Frustrating spins 1/2 and 3/2 on an elongated square bipyramid

Sites 1, 3, 6, 8, 9, 10 have spin s = 1/2; sites 2, 4, 5, 7 have spin s = 3/2. H = Σ J Sᵢ·Sⱼ over 20 bonds:
J = 4 on 1–2, 1–4, 1–5, 2–3, 2–6, 3–4, 3–7, 4–8, 5–6, 5–8, 6–7, 7–8
J = 1 on 1–9, 3–9, 6–10, 8–10
J = x on 2–9, 4–9, 5–10, 7–10
As x rises from 0, bound the first point x* at which the ground state's total spin changes.

Bounds are rounded outwards (lower ones down, upper ones up), and the intercepts and slopes of the states' lines are rounded up. Percentages come from the printed bounds.

Write H = A + xB. For x ≤ 0, Lieb–Mattis applies to the sublattices {1,3,6,8} and {2,4,5,7,9,10}, of spins 4×1/2 = 2 and 4×3/2 + 2×1/2 = 7, so S = 5. Let E be the lowest energy with S = 5, and F that of the other 9 sectors. Certified diagonalization (0.2 s) gives, at x = 0:
S | multiplets | energy ≥ | slope ⟨B⟩ ≤
1 | 438 | −31.892 | −2.240
2 | 564 | −37.123 | −2.816
3 | 532 | −42.630 | −3.407
4 | 396 | −43.622 | 0.058
5 | 236 | −44.434 | 2.859
6 | 111 | −28.296 | 2.822
7 | 39 | −9.252 | 2.844
8 | 9 | 12.606 | 2.909
The 2 sectors left out have energy ≥ −26.744.

Split B into solvable pieces, with S(…) summing spins:
  S₉·S(2,4) ≥ −(1/2)×(3 + 1) = −2; likewise S₁₀·S(5,7)
So B ≥ −2×2 = −4. By Weyl, F ≥ −43.622 − 4x while E's state at x = 0 gives E ≤ −44.433 + 2.859x, so x* ≥ 0.811/6.859 ≥ 0.118.

E and F are concave, so they lie above their chords and below their states' lines ⟨A⟩ + x⟨B⟩. The spin holds while one of E's lines is under F's chords, and has changed once one of F's lines is under E's chords. A coarse scan first finds the spin changed at x = 0.5, so start there.
x = 0.5: E ≥ −43.012 with line −44.425 + 2.828x, and F ≥ −44.414 (S = 3) with line −42.571 − 3.682x.
  −44.433 + 2.859x minus F's chord is −0.811 at 0 and 1.4105 at 0.5, so x* ≥ 0.5×0.811/2.2215 ≥ 0.18.
  −42.571 − 3.682x minus E's chord is 1.863 at 0 and −1.4 at 0.5, so x* ≤ 0.5×1.863/3.263 ≤ 0.29.
x = 0.25: E ≥ −43.721 with line −44.431 + 2.844x, and F ≥ −43.627 (S = 4) with line −43.605 − 0.082x.
  [0, 0.25] is safe: at worst, at 0.25, −43.720 < −43.627.
  −44.431 + 2.844x minus F's chord is −0.093 at 0.25 and 1.405 at 0.5, so x* ≥ 0.25 + 0.25×0.093/1.498 ≥ 0.265.
  −43.605 − 0.082x minus E's chord is 0.0955 at 0.25 and −0.634 at 0.5, so x* ≤ 0.25 + 0.25×0.0955/0.7295 ≤ 0.283.
x = 0.29: E ≥ −43.6068 with line −44.4307 + 2.8415x, and F ≥ −43.648 (S = 3) with line −42.6043 − 3.5985x.
  −44.4307 + 2.8415x minus F's chord is −0.093325 at 0.25 and 0.041335 at 0.29, so x* ≥ 0.25 + 0.04×0.093325/0.13466 ≥ 0.2777.
  −43.605 − 0.082x minus E's chord is 0.0955 at 0.25 and −0.02198 at 0.29, so x* ≤ 0.25 + 0.04×0.0955/0.11748 ≤ 0.2826.
x = 0.28: E ≥ −43.6352 with line −44.4309 + 2.8421x, and F ≥ −43.6287 (S = 4) with line −43.6018 − 0.0959x.
  [0.25, 0.28] is safe: at worst, at 0.28, −43.635 < −43.629.
  −44.4309 + 2.8421x minus F's chord is −0.006412 at 0.28 and 0.041309 at 0.29, so x* ≥ 0.28 + 0.01×0.006412/0.047721 ≥ 0.2813.
  −43.6018 − 0.0959x minus E's chord is 0.006548 at 0.28 and −0.022811 at 0.29, so x* ≤ 0.28 + 0.01×0.006548/0.029359 ≤ 0.2823.
x = 0.2827: E ≥ −43.6275 with line −44.4308 + 2.842x, and F ≥ −43.629 (S = 4) with line −43.6014 − 0.0971x.
  −44.4309 + 2.8421x minus F's chord is −0.006412 at 0.28 and 0.00156167 at 0.2827, so x* ≥ 0.28 + 0.0027×0.006412/0.00797367 ≥ 0.2821.

So 0.2821 ≤ x* ≤ 0.2823. The width is 0.071% of the lower end, and Weyl's bound reached 42% of that end. To first order in x, S = 3 would cross at (−42.63 + 44.434)/(2.859 + 3.407) ≈ 0.288. Classical spins start to cant near 0.320. Further diagonalization finds a ground state with S = 4 at x = 0.283; S = 3 at x = 0.5, 1, 1.5, 2, 3, 5 and 10.